Do 5pσ and 5gσ cross in BHe⁶⁺?

An electron in ℝ³ has H = −½Δ − 5/r_A − 2/r_B in atomic units, with A and B fixed R apart. In ξ = (r_A+r_B)/R and η = (r_B−r_A)/R, the level 5pσ has axial angular momentum m = 0, 3 nodes in ξ and one node in η, and 5gσ has m = 0, no node in ξ and 4 nodes in η (the names are those of the united atom). Are their energies E(R) ever equal?

Bounds are rounded outwards (lower ones down, upper ones up). The column "apart by at least" and the percentage come from the printed bounds.

5pσ starts from charge 7's 5p as −49/50 − 0.5227R². 4sσ and 5pσ never cross, so at large R they end at −25/32 (n = 4 on A) and −1/2 (n = 5 on A), 5pσ with parabolic numbers n₁ = 3, n₂ = 1. There it is about −1/2 − 2/R + 6/R².
5gσ starts from charge 7's 5g as −49/50 − 0.01131R². 1sσ, 2pσ, 3dσ, 4fσ and 5gσ never cross, so at large R they end at −25/2 (n = 1 on A), −25/8 (n = 2 on A), −2 (n = 1 on B), −25/18 (n = 3 on A) and −25/32 (n = 4 on A), 5gσ with parabolic numbers n₁ = 0, n₂ = 3. There it is about −25/32 − 2/R − 36/(5R²).
These series put 5pσ lower at small R and 5gσ lower at large R.

With E = −2p²/R², 2r_Ar_B(H−E) is the sum of X = −∂(ξ²−1)∂ + p²(ξ²−1) − 7Rξ on ξ > 1 and Y = −∂(1−η²)∂ + p²(1−η²) − 3Rη on |η| < 1. 5pσ pairs X's fourth eigenvalue α with Y's second β, and 5gσ the lowest with the fifth. As α + β grows with p and vanishes at the level, a level is above a trial energy exactly when its α + β > 0 there. On Laguerre and Legendre series, X and Y are diagonal plus a sum of squares. Dropping the squares beyond a cut gives exact floors under α and β, and zeroing the coefficients beyond it gives ceilings.
At R = 0.8 and p = 0.565, 5pσ has α ≤ −2.63 and β ≤ 2.55, so α + β ≤ −0.08; 5gσ has α ≥ −19.97 and β ≥ 20.19, so α + β ≥ 0.22. So 5pσ < −2(0.565/0.8)² < 5gσ.
At R = 1.2 and p = 0.84, 5pσ has α ≥ −2.7 and β ≥ 2.9, so α + β ≥ 0.2; 5gσ has α ≤ −20.8 and β ≤ 20.5, so α + β ≤ −0.3. So 5gσ < −2(0.84/1.2)² < 5pσ.
Hence they cross between 0.8 and 1.2. At 1.2, cuts at N Laguerre and L Legendre terms give:
N | L | 5gσ | 5pσ | apart by at least | time
5 | 6 | [−1.01, −0.99] | [−1.24, −0.95] | overlap | 6 ms
6 | 6 | [−1.01, −0.99] | [−1.10, −0.95] | overlap | 5 ms
7 | 6 | [−1.010, −0.996] | [−0.986, −0.959] | 0.01 | 5 ms
8 | 8 | [−0.9972, −0.9971] | [−0.9599, −0.9598] | 0.0372 | 5 ms

Bisecting [0.8, 1.2], with cuts that enclose each level to 1/30 of their difference before rounding:
R | 5pσ | 5gσ | lower | N, L (each the larger of the two levels')
1 | [−0.9833, −0.9831] | [−0.9919, −0.9917] | 5gσ | 9, 7
0.9 | [−0.9949, −0.9947] | [−0.9896, −0.9894] | 5pσ | 9, 7
0.95 | [−0.9891, −0.9890] | [−0.9906, −0.9905] | 5gσ | 9, 8
0.92 | [−0.9926, −0.9924] | [−0.9899, −0.9898] | 5pσ | 9, 8
0.94 | [−0.99019, −0.99018] | [−0.99031, −0.99030] | 5gσ | 9, 8
0.93 | [−0.9914, −0.9913] | [−0.9901, −0.9900] | 5pσ | 9, 8
0.935 | [−0.99077, −0.99076] | [−0.99019, −0.99018] | 5pσ | 9, 8
0.938 | [−0.99042, −0.99041] | [−0.99026, −0.99025] | 5pσ | 9, 8
A crossing lies in [0.938, 0.94], a range of 0.21%. The product RE falls as R grows, by the virial theorem, so the energy there is between 0.94×(−0.99019)/0.938 ≥ −0.9924 and 0.938×(−0.99041)/0.94 ≤ −0.9883, using long cuts for 5pσ's floor at 0.94 and its ceiling at 0.938.

There, uncertified, 5pσ has kinetic energy 0.881, ⟨ξ⟩ = 3.79 and ⟨η⟩ = −0.20 in its eigenfunctions of X and Y, and 5gσ has 1.011, 6.76 and −0.04, so the slopes differ by 0.130/0.938 ≈ 0.14. Both have m = 0, yet the non-crossing rule fails, because α is a further conserved quantity: about −2.69 for 5pσ and −20.3 for 5gσ.

Since RE falls, on a stretch [x, y] the difference 5pσ − 5gσ is at least (y × 5pσ's floor at y − x × 5gσ's ceiling at x)/y:
on [2.16, 2.5], (2.16×1.04 − 2.5×0.85)/2.5 ≥ 0.0485;
on [1.91, 2.16], (1.91×1.02 − 2.16×0.87)/2.16 ≥ 0.0319;
on [1.73, 1.91], (1.73×1.01 − 1.91×0.89)/1.91 ≥ 0.0248;
on [1.59, 1.73], (1.59×1.01 − 1.73×0.91)/1.73 ≥ 0.0182;
on [1.49, 1.59], (1.49×1.007 − 1.59×0.919)/1.59 ≥ 0.0246;
on [1.402, 1.49], (1.402×1.003 − 1.49×0.929)/1.49 ≥ 0.0147;
on [1.332, 1.402], (1.332×1.001 − 1.402×0.938)/1.402 ≥ 0.0130;
on [1.2, 1.228], (1.2×0.997 − 1.228×0.957)/1.228 ≥ 0.0172.
With 2 more such stretches, not shown, that excludes a crossing from 1.2 to 2.5.